Quantum free energy of a crystal with the Heusler structure at T = 1/4

An infinite crystal has lattice vectors (0, 2, 2), (2, 0, 2) and (2, 2, 0), with A of mass 1 at (0, 0, 0), B of mass 2 at (1, 1, 1), (3, 3, 3) and C of mass 8 at (2, 2, 2). Each pair along a unit vector n has energy ½κ(n·(u − u′))² in its displacements, with κ = 6 at distance √3 and κ = 1 at distance 2. With ħ and Boltzmann's constant 1, bound W, the excess of the quantum over the classical free energy per mode.

Bounds are rounded outwards (lower ones down, upper ones up), and the gaps between them come from the printed numbers.

W is the mean of g = T ln(sinh y/y), y = 2√x, over the eigenvalues x = ω² of D, the matrix of force constants with each row divided by the mass of its site. As a sum of T ln(1 + x/ν²) over Matsubara frequencies ν, g(x) has derivatives of alternating sign. Since (a − b)² ≤ 2a² + 2b² for each spring, x is at most twice the highest ω² of one atom with the rest clamped, so x ≤ 36.

Site A has eight springs of 6 to mass 2 and six springs of 1 to mass 8, so its own block of D has eigenvalues 18, 18, 18 and it adds to tr D² 3×18² + 8×18 + 6×1/8 = 4467/4.
Each of the two sites B has four springs of 6 to mass 8, four springs of 6 to mass 1 and six springs of 1 to mass 2, so its own block of D has eigenvalues 9, 9, 9 and it adds to tr D² 3×9² + 4×9/4 + 4×18 + 6×1/4 = 651/2.
Site C has eight springs of 6 to mass 2 and six springs of 1 to mass 1, so its own block of D has eigenvalues 9/4, 9/4, 9/4 and it adds to tr D² 3×(9/4)² + 8×9/4 + 6×1/8 = 543/16.

For k = 0, 1, …, the moments mₖ = ⟨xᵏ⟩ begin 1, 153/16, 9609/64, 734277/256, 60990625/1024, then about 1.28173×10⁶. The means of (36 − x)xᵏ begin 423/16, 12423/64, 649419/256, 44745263/1024, then about 862475. These means, and the rules and series below, use the unrounded moments.

A Gauss, Radau or Lobatto rule replaces the spectrum by a few weighted nodes with the same moments up to order K, fixing none, one or both ends of x's range as nodes. The others are the roots of a polynomial that is orthogonal under the weight which vanishes at those ends. The rule integrates a Hermite interpolant of g, whose remainder has one sign, so rules with a node at 0 give lower bounds and the others upper bounds.
K = 1: Lobatto gives (47/64) g(0) + (17/64) g(36), so W ≥ 0.585.
   Gauss gives g(153/16), so W ≤ 0.918.
K = 2: Radau gives 0.3910 g(0) + 0.6090 g(3203/204), so W ≥ 0.785.
   Radau gives 0.9225 g(4141/564) + 0.07748 g(36) ≈ 0.7002 + 0.1709, so W ≤ 0.872.
K = 3: Lobatto gives 0.3218 g(0) + 0.6477 g(13.07) + 0.03049 g(36) ≈ 0 + 0.738 + 0.067, so W ≥ 0.805.
   Gauss, from the roots of 20036x² − 488977x + 1667625, gives 0.66289 g(4.0988) + 0.33711 g(20.306) ≈ 0.3243 + 0.5158, so W ≤ 0.841.
K = 4: Radau, from the roots of x² − 28.43238x + 146.4664, gives 0.1688 g(0) + 0.5667 g(6.757) + 0.2645 g(21.67) ≈ 0 + 0.405 + 0.422, so W ≥ 0.827.
   Radau, from the roots of x² − 22.554x + 69.640, gives 0.6214 g(3.692) + 0.3712 g(18.86) + 0.007423 g(36) ≈ 0.2801 + 0.5411 + 0.0164, so W ≤ 0.838.

Gaps are relative to the last row's midpoint, W ≈ 0.831, and some odd K are skipped.
K | W ≥ | W ≤ | gap/W
5 | 0.8281 | 0.8322 | 0.49%
6 | 0.8304 | 0.8319 | 0.18%
7 | 0.83076 | 0.83152 | 0.091%
8 | 0.83117 | 0.83146 | 0.035%
10 | 0.831326 | 0.831359 | 0.0040%
12 | 0.8313377 | 0.8313465 | 0.0011%
These rules and 12 exact moments took 2 s. The Wigner–Kirkwood series begins 51/32 − 3203/960 + 244759/15120 − 2439625/24192 ≈ −86.40, with growing terms. At K = 8, knowing only x ≤ 72 gives W ≤ 0.83149, and having no ceiling W ≤ 0.83152, which multiply the gap by 1.1 and 1.2.

Doubling the mass of every B changes the moments to 1, 117/16, 6789/64, 495213/256, 38254957/1024, …, and K = 12 then gives 0.6650133 ≤ W′ ≤ 0.6650159. The reduced isotopic partition-function ratio r per B has ln r = 6(W − W′)/T, so 3.99172 ≤ ln r ≤ 3.99200, where Bigeleisen and Mayer's first-order formula gives 9.00.